Choosing moments to bound the energy of an open chain of 9 sites in the Hubbard model

The nine sites have one orbital each, and the eight bonds are 1–2–…–9. The Hamiltonian is H = −t Σ hᵢⱼ + U Σ nᵢ↑nᵢ↓, where hᵢⱼ = Σσ (c†ᵢσ cⱼσ + h.c.) hops along a bond. Here t = 1 and U = 3, so energies are in units of t.

E₀ is the lowest energy of this finite lattice model with seven electrons. Which of 10 families of constraints raise a lower bound on it most?

Bounds are rounded outwards (lower ones down, upper ones up). Unless stated otherwise, gaps and percentages come from the printed numbers.

The one-electron levels are ±1.902, ±1.618, ±1.176, ±0.618 and 0, so seven free electrons leave an open shell, with one in the orbital at −0.618, at a total of −10.01. With the interaction, the best determinant found gives E₀ ≤ −6.2217, and a Lanczos vector of spin 1/2 over 10,584 determinants gives E₀ ≤ −7.1231. Their difference, 0.9014, serves as the correlation energy.

A ground state chosen with total Sᶻ = ½ makes the matrix ⟨A†B⟩ positive semidefinite for A, B in any list of operators, and has ⟨A†(Σnᵢ − 7)⟩ = ⟨A†(Sᶻ − ½)⟩ = 0, so the least ⟨H⟩ under these conditions is a lower bound. The first list has 1, cᵢσ, nᵢ, nᵢ↑nᵢ↓, cᵢ↑cᵢ↓, the spins Sᵢ and their adjoints. Averaging over the symmetry (1↔9, 2↔8, 3↔7, 4↔6) leaves 263 unknown moments, and the bound is −10.0095, which up to rounding is no better than dropping the interaction. No state has the optimal moments found. They make site 2 empty, single and double with probabilities p₀ = 0.069, p₁ = 0.931 and p₂ = 0.000, for which Cauchy–Schwarz limits √(⟨h₁₂⟩² + ⟨h₂₃⟩²) to √(8p₁)(√p₀ + √p₂) = 0.72, yet they have √(1.432² + 1.201²) = 1.87.

At site 2 the equations of motion are
  [c₂↑, H] = −c₁↑ − c₃↑ + 3n₂↓c₂↑,
  [n₂↓c₂↑, H] = 3n₂↓c₂↑ − (n₂↓c₁↑ − S⁻₂c₁↓ + c†₁↓c₂↑c₂↓) − (n₂↓c₃↑ − S⁻₂c₃↓ + c†₃↓c₂↑c₂↓).
They suggest some of these 10 candidates, each taken together with adjoints, spin-rotated images and i ↔ j:
- Hubbard operators: nᵢ↓cᵢ↑ on the 9 sites
- bond hops: c†ᵢσ cⱼσ′ on the 8 bonds
- spin-dressed electrons: Sᶻᵢcⱼ↑ + S⁻ᵢcⱼ↓ on the 8 bonds
- charge-dressed electrons: nᵢcⱼ↑ on the 8 bonds
- pair-dressed holes: c†ⱼ↓cᵢ↑cᵢ↓ on the 8 bonds
- spin twists: Sᵢ×Sⱼ on the 8 bonds
- distant pairs: cᵢσ cₖσ′ on the 7 pairs i, k two bonds apart
- two-site density matrices: ρ ⪰ 0 on the 8 bonds
- three-site density matrices: ρ ⪰ 0 on the 7 connected triples
- stationarity conditions: ⟨[H, A†B]⟩ = 0, true of any eigenstate, for A and B of the form cᵢ↑ or nᵢ↓cᵢ↑

Each round tries every candidate left. The table gives the share of the remaining gap that it closes, and the best is kept. A row ends when its family is kept. We stop after six rounds. Figures for sets whose bounds aren't printed use unrounded values.

candidate | round 1 | round 2 | round 3 | round 4 | round 5 | round 6
Hubbard operators | 76% | 51%
bond hops | 79% | 42% | 21% | 6% | 0.2% | 0%
spin-dressed electrons | 0% | 41% | 48%
charge-dressed electrons | 21% | 21% | 22% | 19%
pair-dressed holes | 52% | 32% | 23% | 17% | 30%
spin twists | 0% | 0% | 0% | 0% | 0% | 0%
distant pairs | 0% | 5% | 0% | 0% | 0% | 0%
two-site density matrices | 49% | 0% | 0% | 0% | 0% | 0%
three-site density matrices | 82%
stationarity conditions | 0% | 22% | 21% | 11% | 11% | 20%

round | added | moments | largest block | seconds for the kept set | E₀ ≥ | gap/correlation energy
1 | three-site density matrices | 900 | 14 | 1.4 | −7.6523 | 59%
2 | Hubbard operators | 966 | 14 | 1.4 | −7.3818 | 29%
3 | spin-dressed electrons | 1224 | 18 | 2.5 | −7.2588 | 15%
4 | charge-dressed electrons | 1650 | 26 | 3.6 | −7.2332 | 12%
5 | pair-dressed holes | 2244 | 34 | 8.3 | −7.2001 | 8.5%
6 | stationarity conditions | 2244 | 34 | 9.7 | −7.1848 | 6.8%

The spin-dressed electrons work together with the three-site density matrices: they raise the bound by under 0.001 in round 1, but by 0.216 in round 2. Once the three-site density matrices are in, the gain from bond hops falls from 2.272 to 0.224. Leaving one family out of the final set multiplies its gap by 1.63 (three-site density matrices), 1.89 (Hubbard operators), 1.92 (spin-dressed electrons), 1.60 (charge-dressed electrons), 1.58 (pair-dressed holes) and 1.25 (stationarity conditions).

Here are some uncertified moments of the optima found, beside the symmetry-averaged trial state's.

moment | round 1 | round 2 | round 6 | trial state
⟨n₁⟩ | 0.735 | 0.779 | 0.770 | 0.764
⟨n₂⟩ | 0.793 | 0.797 | 0.816 | 0.822
⟨n₃⟩ | 0.760 | 0.750 | 0.735 | 0.732
⟨n₄⟩ | 0.805 | 0.784 | 0.786 | 0.787
⟨n₅⟩ | 0.812 | 0.781 | 0.784 | 0.788
⟨n₁↑n₁↓⟩ | 0.032 | 0.037 | 0.041 | 0.042
⟨n₂↑n₂↓⟩ | 0.082 | 0.084 | 0.091 | 0.094
⟨n₃↑n₃↓⟩ | 0.058 | 0.064 | 0.066 | 0.067
⟨n₄↑n₄↓⟩ | 0.067 | 0.065 | 0.073 | 0.076
⟨n₅↑n₅↓⟩ | 0.063 | 0.062 | 0.073 | 0.077
⟨h₁₂⟩ | 1.214 | 1.218 | 1.265 | 1.281
⟨h₂₃⟩ | 1.153 | 1.101 | 1.086 | 1.080
⟨h₃₄⟩ | 1.144 | 1.120 | 1.067 | 1.060
⟨h₄₅⟩ | 1.127 | 1.095 | 1.098 | 1.095
⟨S₁·S₂⟩ | −0.264 | −0.266 | −0.286 | −0.295
⟨S₂·S₃⟩ | −0.205 | −0.166 | −0.170 | −0.171
⟨S₃·S₄⟩ | −0.211 | −0.169 | −0.172 | −0.168
⟨S₄·S₅⟩ | −0.226 | −0.179 | −0.209 | −0.207

The mean occupations per one-electron orbital, each rounded on its own, are:

level | round 1 | round 2 | round 6 | trial state
−1.902 | 1.996 | 1.940 | 1.911 | 1.901
−1.618 | 1.980 | 1.880 | 1.881 | 1.884
−1.176 | 1.850 | 1.740 | 1.811 | 1.836
−0.618 | 0.875 | 0.990 | 0.958 | 0.963
0.000 | 0.028 | 0.213 | 0.143 | 0.109
0.618 | 0.034 | 0.056 | 0.096 | 0.092
1.176 | 0.039 | 0.058 | 0.073 | 0.080
1.618 | 0.015 | 0.050 | 0.065 | 0.068
1.902 | 0.184 | 0.072 | 0.062 | 0.066

With the multipliers checked in interval arithmetic, the families kept give −7.1848 ≤ E₀ ≤ −7.1231. For other values of U, here is the bracket with the first list and Hubbard operators, and the share of it that one more family closes.

U | −8 | −2 | 1 | 2 | 4 | 8 | 16
E₀ ≤ | −28.069 | −13.296 | −8.800 | −7.852 | −6.564 | −5.322 | −4.478
E₀ ≥ | −29.439 | −13.742 | −8.938 | −8.265 | −7.516 | −6.893 | −6.479
bond hops | 17% | 28% | 24% | 32% | 31% | 25% | 20%
spin-dressed electrons | 24% | 32% | 62% | 63% | 65% | 66% | 66%
charge-dressed electrons | 45% | 44% | 41% | 38% | 39% | 46% | 52%
pair-dressed holes | 31% | 24% | 22% | 17% | 13% | 9% | 4%
spin twists | 0% | 0% | 0% | 0% | 0% | 0% | 0%
distant pairs | 0% | 0% | 0% | 0% | 0% | 0% | 0%
two-site density matrices | 45% | 23% | 21% | 25% | 37% | 55% | 71%
three-site density matrices | 79% | 55% | 53% | 59% | 67% | 75% | 82%
stationarity conditions | 1% | 1% | 3% | 3% | 3% | 2% | 2%